The best order of 6 unequal ions in a linear harmonic trap

6 classical particles move on the x axis: 2 of kind A (charge q = 1, trap energy 0.5x²), 3 of kind B (charge q = 2, trap energy 0.5x²) and 1 of kind C (charge q = 4, trap energy 0.5x²). A pair at distance r adds qq′/r. Find the order in the ground state, and enclose its energy E₀.

Bounds, including the cost of other orders, are rounded outwards (lower ones down, upper ones up), and the closest rival's energy down and its slack up. Percentages come from the printed bounds.

Clusters first. Write each trap energy as kx²/2. The k total 6, so Lagrange's identity bounds the trap energy below by Σ_pairs kk′r²/12, and each pair can be minimized alone.
pair | number | energy | best r | minimum
AA | 1 | (1/12)r² + 1/r | 1.817 | 0.8255
AB | 6 | (1/12)r² + 2/r | 2.289 | 1.3104
AC | 2 | (1/12)r² + 4/r | 2.884 | 2.0801
BB | 3 | (1/12)r² + 4/r | 2.884 | 2.0801
BC | 3 | (1/12)r² + 8/r | 3.634 | 3.3019
So E₀ ≥ 28.99. The sum of a triple's three such pair energies has the minimum (certified as below) AAB 3.736 (×3), AAC 5.277 (×1), BAB 4.953 (×6), BAC 6.900 (×6), BBB 6.962 (×1), BBC 9.413 (×3). Each pair lies in 4 triples, and dividing the total by 4 gives E₀ ≥ 30.70. The 15 clusters of 4, divided by 6, give 32.48. The 6 clusters of 5, divided by 4, give 34.08.

In a fixed order each pair energy is convex in x′ − x, so it lies above its tangent at trial positions, a constant force qq′/r². The particles then decouple. With G the net force on one from the others, minimizing kx²/2 − Gx gives E ≥ E_trial − Σ (kx − G)²/(2k) for that whole order. Take BBAABC at −2.92, −1.49, −0.47, 0.28, 1.3, 3.29. For each later particle, a row gives the distance, the pair energy and the force on that particle.
B₁ | 1.43, 2.7972, 1.956 | 2.45, 0.81633, 0.333 | 3.2, 0.625, 0.195 | 4.22, 0.94787, 0.225 | 6.21, 1.28824, 0.207
B₂ | 1.02, 1.96078, 1.922 | 1.77, 1.12994, 0.638 | 2.79, 1.43369, 0.514 | 4.78, 1.67364, 0.35
A₃ | 0.75, 1.33333, 1.778 | 1.77, 1.12994, 0.638 | 3.76, 1.06383, 0.283
A₄ | 1.02, 1.96078, 1.922 | 3.01, 1.3289, 0.441
B₅ | 1.99, 4.0201, 2.02
particle | G | kx | slack
B₁ | −2.916 | −2.92 | 8.0×10⁻⁶
B₂ | −1.468 | −1.49 | 0.00024
A₃ | −0.444 | −0.47 | 0.00034
A₄ | 0.248 | 0.28 | 0.00051
B₅ | 1.279 | 1.3 | 0.00022
C₆ | 3.301 | 3.29 | 6.1×10⁻⁵
The rows' pair energies sum to 6.47464 + 6.19805 + 3.5271 + 3.28968 + 4.0201, and the trap adds 11.77995. The minimum for BBAABC is therefore in [35.2881, 35.2896].

trial for BBAABC | lower | upper | gap/E₀
equal spacing 1.2 from −3, matched to the equilibrium | 11 | 38 | 77%
equilibrium rounded to 0.1 | 35.14 | 35.31 | 0.48%
equilibrium rounded to 0.01 | 35.2881 | 35.2896 | 0.0043%
equilibrium rounded to 0.001 | 35.289356 | 35.289375 | 5.4×10⁻⁵%
Measured from the final upper bound, the cluster bounds leave 18%, 13%, 8.0% and 3.4%.

The closest rival, BBABAC, taken at −2.97, −1.54, −0.52, 0.43, 1.41, 3.19, has the unbalanced forces 0.02, −0.044, 0.0004, 0.03, 0.013, −0.018, so it can't go below its energy less its slack, 35.699 − 0.002 = 35.697. Certifying all 30 orders (up to reflection) at their equilibria, in interval arithmetic, took 0.05 s. The table has the lowest 14 and the highest two.
rank | order | spacings | E, at least
1 | BBAABC | 1.43, 1.02, 0.74, 1.02, 1.99 | 35.289373
2 | BBABAC | 1.42, 1.02, 0.95, 0.98, 1.77 | 35.699
3 | BBBAAC | 1.42, 1.24, 0.95, 0.78, 1.77 | 35.732
4 | BABABC | 1.23, 0.95, 0.96, 1.03, 1.99 | 35.851
5 | BAABBC | 1.23, 0.76, 0.93, 1.25, 1.98 | 36.027
6 | BABBAC | 1.23, 0.94, 1.18, 0.98, 1.77 | 36.31
7 | ABBABC | 0.99, 1.21, 0.96, 1.03, 1.99 | 37.25
8 | ABABBC | 1.00, 1.01, 0.94, 1.24, 1.98 | 37.37
9 | BBAACB | 1.42, 1.02, 0.75, 1.36, 1.73 | 37.59
10 | ABBBAC | 0.98, 1.21, 1.18, 0.97, 1.77 | 37.75
11 | AABBBC | 0.82, 0.90, 1.17, 1.24, 1.97 | 38.13
12 | BABACB | 1.23, 0.94, 0.97, 1.37, 1.72 | 38.21
13 | BAABCB | 1.23, 0.76, 0.92, 1.61, 1.70 | 38.46
14 | BACABB | 1.24, 1.22, 1.26, 1.04, 1.41 | 38.94
29 | ABBBCA | 0.97, 1.19, 1.18, 1.61, 1.21 | 41.59
30 | ABBCBA | 0.96, 1.19, 1.51, 1.49, 0.95 | 42.85
The first equilibrium's energy is at most 35.289374. So 35.289373 ≤ E₀ ≤ 35.289374, and the ground state is BBAABC. Any inequivalent order costs at least 0.40 more, about 1.1% of E₀.